Certifying the spin gap of the anion of pyrazine in the Pariser–Parr–Pople model

The neutral parent is C₄H₄N₂, with the SMILES c1cnccn1. Its six heavy atoms, numbered in that order, have one π orbital each, and the six bonds are 1–2–3–4–5–6 and 1–6. The Hamiltonian is H = −t Σ hᵢⱼ + Σ εᵢnᵢ + U Σ nᵢ↑nᵢ↓ + Σ Vᵢⱼ(nᵢ − 1)(nⱼ − 1), where hᵢⱼ = Σσ (c†ᵢσ cⱼσ + h.c.) hops along a bond. Here t = 2.4 eV and U = 11.26 eV. The site energy εᵢ is −2 eV on nitrogens 3 and 6, and 0 elsewhere. The geometry is idealized as flat, with bonds of 1.4 Å and regular rings. The last sum has each pair of atoms once. At r Å apart, Vᵢⱼ is Ohno's form U/√(1 + (Ur/14.4)²) rounded to 0.01 eV, which at the shortest distances gives 7.59 eV at 1.40 Å, 5.25 eV at 2.425 Å and 4.68 eV at 2.80 Å.

For seven π electrons in this finite lattice model, E(S) is the lowest energy with total spin S. Which spin lies lowest, and by how much?

Bounds are rounded outwards (lower ones down, upper ones up, after a tiny safety margin that can shift even round values). Gaps and percentages come from the rounded numbers.

The Hückel levels are −5.600, −3.845, −2.400, 1.200, 2.400 and 4.245 eV, so seven free electrons leave an open shell, with one in the orbital at 1.200 eV. Atom by atom, the frontier orbital is (0.34, 0.34, −0.51, 0.34, 0.34, −0.51) at 1.200 eV.

S | multiplets | free electrons | E(S) ≤ (numerical eigenvector)
1/2 | 210 | −22.49 | −8.170
3/2 | 84 | −17.69 | −4.245
5/2 | 6 | −9.60 | 1.661

The trial states suggest Δ = E(3/2) − E(1/2) ≈ 3.925 eV, but a positive lower bound on Δ needs a lower bound on E(3/2) above −8.170 eV. We minimize ⟨H⟩ over moments for which ⟨A†B⟩ is a positive semidefinite matrix, and verify the dual solution in interval arithmetic. The sector enters as ⟨A†Z⟩ = 0 for Z = Σnᵢ − 7 and the total Sᶻ − S and S⁺, which annihilate a multiplet's top state. Operators that lead to an impossible sector are set to annihilate the state. Moments are averaged over the four permutations of the atoms that preserve H. Rung 0 draws A and B from 1, cᵢσ, nᵢ, nᵢ↑nᵢ↓, cᵢ↑cᵢ↓ and the spins Sᵢ, and each later rung adds a family, all together with adjoints, spin-rotated images and i ↔ j.

rung | added | moments | seconds | E(1/2) ≥ | E(3/2) ≥ | Δ ≥ | Δ ≤
0 | – | 72 and 72 | 0.2 | −12.045 | −7.245 | 0.925 | 7.800
1 | nᵢ↓cᵢ↑ on the 6 atoms | 100 and 100 | 0.3 | −10.685 | −6.497 | 1.673 | 6.440
2 | c†c and cc on all 15 pairs (the D, Q and G conditions) | 340 and 340 | 2.1 | −8.268 | −4.260 | 3.910 | 4.023
3 | Sᶻᵢcⱼ↑ + S⁻ᵢcⱼ↓ on the 6 bonds | 398 and 398 | 2.7 | −8.268 | −4.260 | 3.910 | 4.023
4 | nᵢcⱼ↑ on the 6 bonds | 501 and 501 | 3.6 | −8.264 | −4.260 | 3.910 | 4.019
5 | c†ⱼ↓cᵢ↑cᵢ↓ on the 6 bonds | 637 and 637 | 4.7 | −8.251 | −4.260 | 3.910 | 4.006
6 | Sᶻᵢcₖ↑ + S⁻ᵢcₖ↓ on the 6 pairs i, k two bonds apart | 806 and 806 | 7.5 | −8.243 | −4.259 | 3.911 | 3.998
7 | the spin-½ parts of c†cc, one factor per atom, on the 6 connected triples | 1429 and 1429 | 45 | −8.198 | −4.249 | 3.921 | 3.953

Rung 0 is the first to prove Δ > 0, and the last bracket is 0.82% as wide as the expected gap. For the other spins, a certified diagonalization gives E(5/2) ≥ 1.659 eV. So the ground state is a doublet, and these bounds put every other spin at least 3.921 eV higher. Here the sectors are small enough for verified Cholesky factorizations of H − E. With the numerical eigenvectors they give −8.1708 ≤ E(1/2) ≤ −8.1707 eV and −4.2460 ≤ E(3/2) ≤ −4.2459 eV, so 3.9247 ≤ Δ ≤ 3.9249 eV. The differences of each rung's two lower bounds, 4.188, 4.008, 4.008, 4.004, 3.991, 3.984 and 3.949 eV from rung 1 on, are only estimates. At rung 7, a rotation-invariant mixture with only ⟨S²⟩ ≥ 15/4 has 647 moments and gives E(3/2) ≥ −4.733 eV, a loss of 0.484 eV. Keeping Sᶻ = 3/2 but dropping the condition on S⁺ gives −4.249 eV, with no loss at these digits.

Some uncertified moments at rung 7, beside the symmetry-averaged trial states', are:

moment | S = 1/2, optimum | S = 1/2, trial | S = 3/2, optimum | S = 3/2, trial
⟨Sᶻ₁⟩ | 0.040 | 0.040 | 0.311 | 0.311
⟨Sᶻ₃⟩ | 0.170 | 0.171 | 0.128 | 0.127
⟨h₁₂⟩ | 1.498 | 1.507 | 0.502 | 0.501
⟨h₁₆⟩ | 0.925 | 0.924 | 0.928 | 0.929
electrons per orbital at −3.845 | 1.973 | 1.976 | 1.972 | 1.974
electrons per orbital at −2.400 | 1.948 | 1.951 | 1.043 | 1.042
electrons per orbital at 1.200 | 1.002 | 1.005 | 1.003 | 1.003
electrons per orbital at 2.400 | 0.062 | 0.054 | 0.959 | 0.959
electrons per orbital at 4.245 | 0.037 | 0.035 | 0.072 | 0.071